Particular solutions in a notched heptagon

The vertices are A(0, 0), B(1, 1), C(1, 0), D(4, 1), E(5, 3), F(1, 4) and G(0, 3), anticlockwise. Enclose the lowest eigenvalues of the continuum −∇² with hard walls.

Bounds are rounded outwards (lower ones down, upper ones up), and the relative error ε is rounded up.

In polar coordinates about a corner, with θ = 0 on the next side and continuous across the polygon, write [ν] = J_ν(1.25r) sin νθ. If ν is a multiple of 180°/angle, this vanishes on both adjacent sides. The sum u of the terms below solves −∇²u = 1.25²u exactly, and is fitted to be small on the walls. Every fit starts from an accurate finite-element estimate of the level.

corner | angle | terms | r, θ at (2, 2) | value there
A | 45° | 8.77[4] | 2.828, 0.0° | 0
B | 315° | 0.75[4/7] + 0.82[8/7] + 0.19[12/7] − 1.68[16/7] − 3.78[20/7] − 1.39[24/7] + 3.62[4] | 1.414, 135.0° | 0.614
C | 71.57° | 0.41[2.515] | 2.236, 45.0° | 0.143
D | 135° | 1.67[4/3] + 1.78[8/3] + 3.37[4] | 2.236, 90.0° | 0.179
E | 77.47° | −2.96[2.323] | 3.162, 32.5° | −1.237
F | 120.96° | −0.13[1.488] − 3.56[2.976] | 2.236, 71.6° | 0.473
G | 135° | 1.56[4/3] + 0.96[8/3] | 2.236, 63.4° | 0.826

side | u at its midpoint, corner by corner | proved bound on its size along the side
AB | −0.014 + 0.397 + 0.697 − 1.439 + 0.357 = −0.002 | 0.025
BC | −0.076 + 0.235 + 0.309 − 1.110 + 0.606 = −0.036 | 0.037
CD | −0.983 + 0.874 − 0.692 + 0.565 + 0.266 = 0.030 | 0.032
DE | −2.934 + 2.504 + 0.046 + 0.927 − 0.534 = 0.009 | 0.029
EF | 1.013 − 1.843 + 0.093 + 0.960 − 0.219 = 0.004 | 0.030
FG | 1.598 − 0.074 − 0.055 − 1.468 + 0.034 = 0.035 | 0.038
GA | 0.074 − 0.112 + 0.604 + 0.715 − 1.269 = 0.012 | 0.021

On the disc of radius 1.4 about (2, 2), the angular mean of u is 0.998 J₀(1.25r), whose square integrates to 0.998²π×1.4²(J₀² + J₁²), with J₀ = 0.369 and J₁ = 0.580 at the rim. So ‖u‖ ≥ 1.70. Then ε = (wall maximum)√area/‖u‖ ≤ 0.038√13.5/1.70 ≤ 0.083, and Moler–Payne puts a level between 1.25²/(1 ± ε), in [1.44, 1.71]. It is λ₁, since finite elements prove λ₂ ≥ 3.26. Longer sums, with the wavenumber refitted, give:

terms | relative error ε | lower | upper | time
24 | 0.021 | 1.551 | 1.618 | 0.3 s
32 | 0.0017 | 1.5816 | 1.5870 | 0.4 s
40 | 0.00057 | 1.5833 | 1.5853 | 0.3 s
48 | 0.00011 | 1.58412 | 1.58448 | 0.4 s

With one corner left out and all 40 terms placed at the others, ε is 0.59 without B (ν = 4/7), 0.019 without D (ν = 4/3), 0.016 without G (ν = 4/3), 0.011 without F (ν = 1.488), 0.00068 without E (ν = 2.323), 0.00051 without A (ν = 4) and 0.00051 without C (ν = 2.515).

Higher levels are enclosed in the same way, and numbered by finite-element bounds on their neighbours.

level | the one before ≤ | the next ≥ | ε, 48 terms | enclosure
2 | 1.59 | 4.50 | 0.00016 | 3.2935 to 3.2947
3 | 3.30 | 5.70 | 0.00072 | 4.5642 to 4.5709
4 | 4.57 | 6.94 | 0.00045 | 5.7780 to 5.7833